Ground-state bootstrap of a Kerr oscillator and one linear mode with two-photon driving

Bosonic modes a and b have, with no cut-off on the number of quanta,
  H = a†²a² + a†a − 0.5(a†² + a²) + 2b†b + (a†²b + b†a²).
Bound its lowest eigenvalue E₀ on both sides.

Bounds, including derived ones, are rounded outwards (lower ones down, upper ones up). Widths and growth factors come from the printed numbers.

Means are taken in a ground state, averaged over a → −a and complex conjugation, so they are real. The equations of motion are
  [a, H] = 2a†a² + 2a†b − a† + a
  [b, H] = a² + 2b
Stationarity, ⟨[O, H]⟩ = 0, gives
  O = b: ⟨a²⟩ + 2⟨b⟩ = 0
  O = a²: 4⟨a†a³⟩ + 4⟨a†ab⟩ + 4⟨a²⟩ − 2⟨a†a⟩ + 2⟨b⟩ − 1 = 0
  O = b²: 2⟨a²b⟩ + 4⟨b²⟩ = 0
  O = b†a²: 4⟨a†b†a³⟩ − ⟨a†²a²⟩ + 4⟨a†b†ab⟩ + 2⟨b†a²⟩ − 2⟨a†ab⟩ + 2⟨b†b⟩ − ⟨b⟩ = 0
No operator lowers the ground energy, so ⟨O†[H, O]⟩ ≥ 0:
  O = a: −2⟨a†²a²⟩ − 2⟨b†a²⟩ + ⟨a²⟩ − ⟨a†a⟩ ≥ 0
  O = a†: 2⟨a†²a²⟩ + 2⟨b†a²⟩ − ⟨a²⟩ + 5⟨a†a⟩ + 1 ≥ 0
  O = b: −⟨b†a²⟩ − 2⟨b†b⟩ ≥ 0
  O = b†: ⟨b†a²⟩ + 2⟨b†b⟩ + 2 ≥ 0
  O = a†a: −4⟨b†a²⟩ + 2⟨a²⟩ ≥ 0
  O = a†b: 2⟨a†²b†a²b⟩ − ⟨a†b†a³⟩ + 2⟨b†²a²b⟩ − ⟨b†a²b⟩ + 3⟨a†b†ab⟩ − ⟨b†a²⟩ − ⟨b†b⟩ ≥ 0

For a short certificate, H equals −0.19 + Σ v†Gv, where the positive pivots of G's Gaussian elimination show that it is a sum of squares:
  v = (a², b, 1), G = [1, 1, −0.19; 1, 2, 0; −0.19, 0, 0.08], pivots ≈ 1.0, 1.0, 0.0078
    v†Gv = a†²a² + (a†²b + b†a²) − 0.19(a†² + a²) + 2b†b + 0.08
  v = (a, a†), G = [0.89, −0.31; −0.31, 0.11], pivots ≈ 0.89, 0.0020
    v†Gv = −0.31(a†² + a²) + a†a + 0.11
So E₀ ≥ −0.19.

By themselves, squares O†O with O above weight 2 add nothing, since their leading terms can't cancel. They count in the rows that impose both ⟨O†O⟩ ≥ 0 and ⟨O†[H, O]⟩ ≥ 0. The weights are 1 for a and 2 for b. The table has the least and greatest ⟨H⟩ that the constraints allow, for all O up to a weight, from exactly checked semidefinite duals. The width between them is relative to 0.173, the best upper bound's gain over the best coherent state, whose energy is about 0.

constraints | free moments | lower | upper | width | seconds
squares only | 11 | −0.1799 | none | — | 0.02
both, weight 2 | 10 | −0.1799 | −0.132 | 0.28 | 0.05
both, weight 3 | 25 | −0.17359 | −0.146 | 0.16 | 0.3
both, weight 4 | 40 | −0.173439331 | −0.173439314 | 9.8×10⁻⁸ | 0.3

A trial state with 30 oscillator states a mode gives E₀ ≤ −0.173439329. With constraints left out at weight 3, each bound's distance from the opposite end of the best interval, [−0.173439331, −0.173439329], grows by the factor in brackets:

restriction | lower | upper
O above weight 2 only annihilates | −0.1788 (×36) | −0.132 (×1.5)
O above weight 2 has at most one creation operator | −0.1751 (×11) | −0.132 (×1.5)
no O above weight 2 mixes modes | −0.1799 (×43) | −0.132 (×1.5)
⟨O†[H, O]⟩ ≥ 0 only to weight 2, stationarity kept | −0.17359 (×1.0) | −0.132 (×1.5)
⟨O†O⟩ only to weight 2 | −0.1799 (×43) | −0.144 (×1.1)

With ⟨H⟩ at most the trial state's energy, the constraints bound other means, beside uncertified values.

mean of | certified at weight 3 | an optimum with squares only
a†a | [0.1207, 0.1256] | 0.13
b†b | [0.0326, 0.0339] | 0.038
a†²a² | [0.1325, 0.1366] | 0.15
a†² + a² | [0.721, 0.735] | 0.77

The vacuum gives E₀ ≤ 0. On the Fock states |0, 0⟩, |0, 1⟩, |2, 0⟩, |2, 1⟩, |4, 0⟩,
  H = [0, 0, −0.5√2, 0, 0; 0, 2, √2, −0.5√2, 0; −0.5√2, √2, 4, 0, −√3; 0, −0.5√2, 0, 6, 2√3; 0, 0, −√3, 2√3, 16],
and the vector (1, −0.17, 0.24, −0.04, 0.03) gives E₀ ≤ −0.1703. The ratio ⟨a†²a²⟩/⟨a†a⟩² is in [8.39, 9.38], so the quanta are bunched. The variance of i(a† − a) is in [0.506, 0.531], below the vacuum's 1.